Ground-state energy of a 2:1 mixture of point ions with Z = 1 and 8 in 2 dimensions

Classical point ions of the species P and Q, with charges Z = 1 and 8, fill a plane in the proportions 2:1. The pair energy is Z_i Z_j/r. A rigid background of charge density −1 neutralizes them, so a formula unit takes the area 10. Bound E₀, the infimum of the energy per formula unit P₂Q over all periodic arrangements, with any cell.

Bounds are rounded outwards (lower ones down, upper ones up). Gaps and other differences come from the printed bounds.

Write 1/r = ∫ exp(−τr²) dτ/√(πτ). Each Gaussian is nonnegative and so is its transform, so it contributes at least the larger of 0 and ½[10π/τ − 66], from the mean density and ΣZ² = 66, before the background removes the first term. They cross at τ = (5/33)π. Integrating gives Onsager's smearing bound, E₀ ≥ −2 × 66 × √(5/33) ≥ −51.39.

Neutral crystals can coexist as thick slabs, and their energies add. The table gives Ewald energies per particle. It has the pure crystals and the best compounds tried (overall or for this composition), whose free parameters are tuned within a range.
formula | structure type | if unmixed | change | value, at most
P | triangular | – | – | −1.96051
Q | triangular | – | – | −44.36140
PQ | checkerboard | −23.16096 | −0.12 | −23.28049
PQ₂ | snub square | −30.22777 | −0.082 | −30.30961
P₂Q | double rows (b/a = 2.2) | −16.09414 | −0.13 | −16.22034
P₂Q | centred honeycomb | −16.09414 | −0.12 | −16.21114
P₂Q | snub square | −16.09414 | 0.14 | −15.95615
P₄Q | squares in squares | −10.44069 | −0.11 | −10.55333
P₆Q | triangles in triangles | −8.01778 | −0.11 | −8.13177
The lowest combination with the right composition is P₂Q, with E ≤ −48.6610. Here P₂Q is c2mm with a = 3.019 and b/a = 2.195, P at (0, 0.294), Q at (0, 0).

More generally, replace each pair energy by a smooth h_ij(r) that is no larger. If the matrix of Fourier transforms ĥ_ij(k) is positive semidefinite, the sum of h over all pairs and self-pairs is a sum of squares over k, so keeping k = 0 alone gives E₀ ≥ [Σ n_i n_j ∫(h_ij − v_ij)/10 − Σ n_i h_ii(0)]/2, where n = 2, 1 and v_ij is the true pair energy. A semidefinite program takes h_ij as a Gaussian-smoothed pair energy plus a polynomial in r² times a Gaussian, and interval arithmetic verifies it. Its dual is the relaxed optimum, a set of neighbour shells (uncertified, and counted only above 0.02 neighbours) that no crystal need have. The table has the nearest shell of each kind of pair. Gaps are relative to the size of the upper bound.
method | P around P | Q around P | Q around Q | lower bound | gap | seconds (per Gaussian width)
Gaussians | – | – | – | −51.39 | 5.6% | –
degree 3 | 3.36 at 1.23 | 2.56 at 2.13 | 22.2 at 3.64 | −48.834 | 0.36% | 0.6
degree 7 | 1.27 at 1.27 | 3.21 at 2.07 | 3.32 at 3.10 | −48.7178 | 0.12% | 1.0
degree 15 | 1.05 at 1.26 | 3.25 at 2.06 | 2.89 at 3.07 | −48.7088 | 0.098% | 1.6
degree 25 | 1.04 at 1.26 | 3.26 at 2.06 | 2.87 at 3.07 | −48.7085 | 0.098% | 3.8
So −48.7085 ≤ E₀ ≤ −48.6610. For comparison, P₂Q has 2 P around P at 1.62, 1 Q around P at 1.95 and 2 Q around Q at 3.02.

Do the species mix? For one species with Z = 1 at density 1, the same method proves an energy ε of at least −1.9605158 per particle. By scaling, a fully separated state, whatever its crystals, has E ≥ Σ n Z^(3/2) ε ≥ −48.2825, and the pure crystals above give E ≤ −48.2824. The combination above is lower, so mixing saves between 0.3785 and 0.4261 per formula unit.